Rotational levels of ²⁷Al⁸⁰Se up to J = 80

For the ²Σ⁺ state of ²⁷Al⁸⁰Se, with electron spin ignored, let ρ = r/(2.177 Å) > 0 be the scaled bond length and z = 1 − 1/ρ. At rotational quantum number J, in cm⁻¹,

H_J = 0.1763(−d²/dρ² + J(J + 1)/ρ²) + V, V = 301200z² − 431000z³ − 625000z⁴ − 535000z⁵ + 21000000z⁶.

The constant B = 0.1763 belongs to the reduced mass 20.171 u. V was fitted to B3LYP/def2-TZVPP energies from 1.96 to 2.51 Å (rms error 2 cm⁻¹ about its unrounded minimum) and made to keep a single well outside that range; the rounded numbers define H_J.

Bound the lowest eigenvalue E(J) for J ≤ 80, and the rotational constant B₀ = 0.1763⟨1/ρ²⟩ of the J = 0 state. All claims are about this model, not about experiment.

Bounds, including the coefficients of linear ones, the range of B₀'s percentage change and any figure marked "at least", are rounded outwards (lower ones down, upper ones up). Gaps and percentages come from the printed numbers.

By Sturm's theorem V ≥ 219700(z − 0.00033)² − 0.09 for all z < 1. The right side is Kratzer's potential, 219700/ρ² − 439255/ρ + 219554.9. Its 1/ρ² term joins the centrifugal one, leaving a Coulomb problem at any J. With g = 219700/0.1763 = 1246171.30 and n = ½ + √(g + (J + ½)²),

E(J) ≥ 219700·0.99967²·(1 − g/n²) − 0.09.

At J = 0, n = 1116.820540 and E ≥ 196.4; at J = 80, n = 1119.719169 and E ≥ 1330.7. The curve 219000z², also under V and with its own g = 1242200.79, gives a lower bound β on the next level when n is raised by 1.

Trial functions ρ^p exp(−bρ) have rational moments. For J = 0 take p = 1302.1 and b = 1300, so that (2604.2 − k)⟨zᵏ⁺¹⟩ = (4.2 − 2k)⟨zᵏ⟩ + k⟨zᵏ⁻¹⟩ and ⟨z⟩ = 0.00161, ⟨z²⟩ = 0.000385506, ⟨z³⟩ = 1.27×10⁻⁶, ⟨z⁴⟩ = 4.44×10⁻⁷, ⟨z⁵⟩ = 1.30×10⁻⁹ and ⟨z⁶⟩ = 8.51×10⁻¹⁰. The kinetic energy is 0.1763·1300²/2603.2 = 114.454 and ⟨V⟩ = 116.114 − 0.547 − 0.277 − 0.001 + 0.018. The sum ε, rounded up below, is an upper bound, and with the variance σ² Temple's lower bound is ε − σ²/(β − ε).

J | Kratzer's bound | p | b | ε | σ² | β | Temple's bound
0 | 196.4 | 1302.1 | 1300 | 229.77 | 63.9 | 588.3 | 229.58
20 | 270.3 | 1302.4 | 1300 | 303.59 | 63.7 | 662 | 303.40
40 | 484.6 | 1301.3 | 1298 | 517.81 | 64.0 | 875.9 | 517.62
60 | 838.5 | 1297.9 | 1293 | 871.82 | 64.8 | 1229.1 | 871.63
80 | 1330.7 | 1295 | 1288 | 1364.62 | 65.5 | 1720.2 | 1364.43

At J = 80 the gap between the bounds, relative to the rotational energy 1135, is 3.0% with Kratzer's curve (200 ms) and 0.017% with Temple's (70 ms, given β). Mixing in the powers ρ^(p−2) to ρ^(p+2) gives [1364.566636, 1364.566736], or 8.8×10⁻⁶% (4 ms, given β, p and b), and with ρ^(p−4) to ρ^(p+4) the gap is 8.8×10⁻⁸% (6 ms). Those nine functions give 229.714749 ≤ E(0) ≤ 229.714750, 303.534655 ≤ E(20) ≤ 303.534656, 517.756117 ≤ E(40) ≤ 517.756118, 871.770282 ≤ E(60) ≤ 871.770283 and 1364.566720 ≤ E(80) ≤ 1364.566721.

H_J is linear in λ = J(J + 1), so E is a minimum of linear functions and concave in λ. It lies above the chord from λ = 0 to 6480, and below the line given by the J = 0 trial function, whose ⟨1/ρ²⟩ is 2600²/(2604.2·2603.2). For all 81 values of J at once,

229.714 + 0.175131λ ≤ E(J) ≤ 229.77 + 0.1758λ.

At J = 40 (λ = 1640) this reads 516.92884 ≤ E ≤ 518.082. The chord loses 0.83 there, against 33 for Kratzer's curve.

B₀ is the slope at λ = 0, so it lies between the slopes of the chords on either side. The operator is just as well defined for the unphysical λ = ±¼. Thirteen functions give E ≥ 229.6707977767 at λ = −¼, E ≤ 229.7147491034 at 0 and E ≥ 229.7587004169 at ¼, so 0.175805254 ≤ B₀ ≤ 0.175805307. Zero-point motion thus changes the rotational constant of ²⁷Al⁸⁰Se by −0.2807% to −0.2805%. Dunham's first-order estimate, with ω = 2√(0.1763·301200) and a₁ = −431000/301200 − 2, is B + 3B²(1 + a₁)/ω = 0.17580817, too high by at least 2.8×10⁻⁶.

Concavity also makes the rigid rotor E(0) + B₀λ an upper bound. Its certified excess, beside the usual centrifugal estimate (0.1763²/301200)λ², is:

J | excess | estimate
20 | [0.018299, 0.018324] | 0.0182032
40 | [0.279247, 0.279337] | 0.27755
60 | [1.39169, 1.39190] | 1.38233
80 | [4.36607, 4.36642] | 4.3331

At J = 80 the estimate is too low by at least 0.032.

Gaps and ratios use the printed bounds unless stated. Intermediate decimals and uncertified values are each rounded from full precision.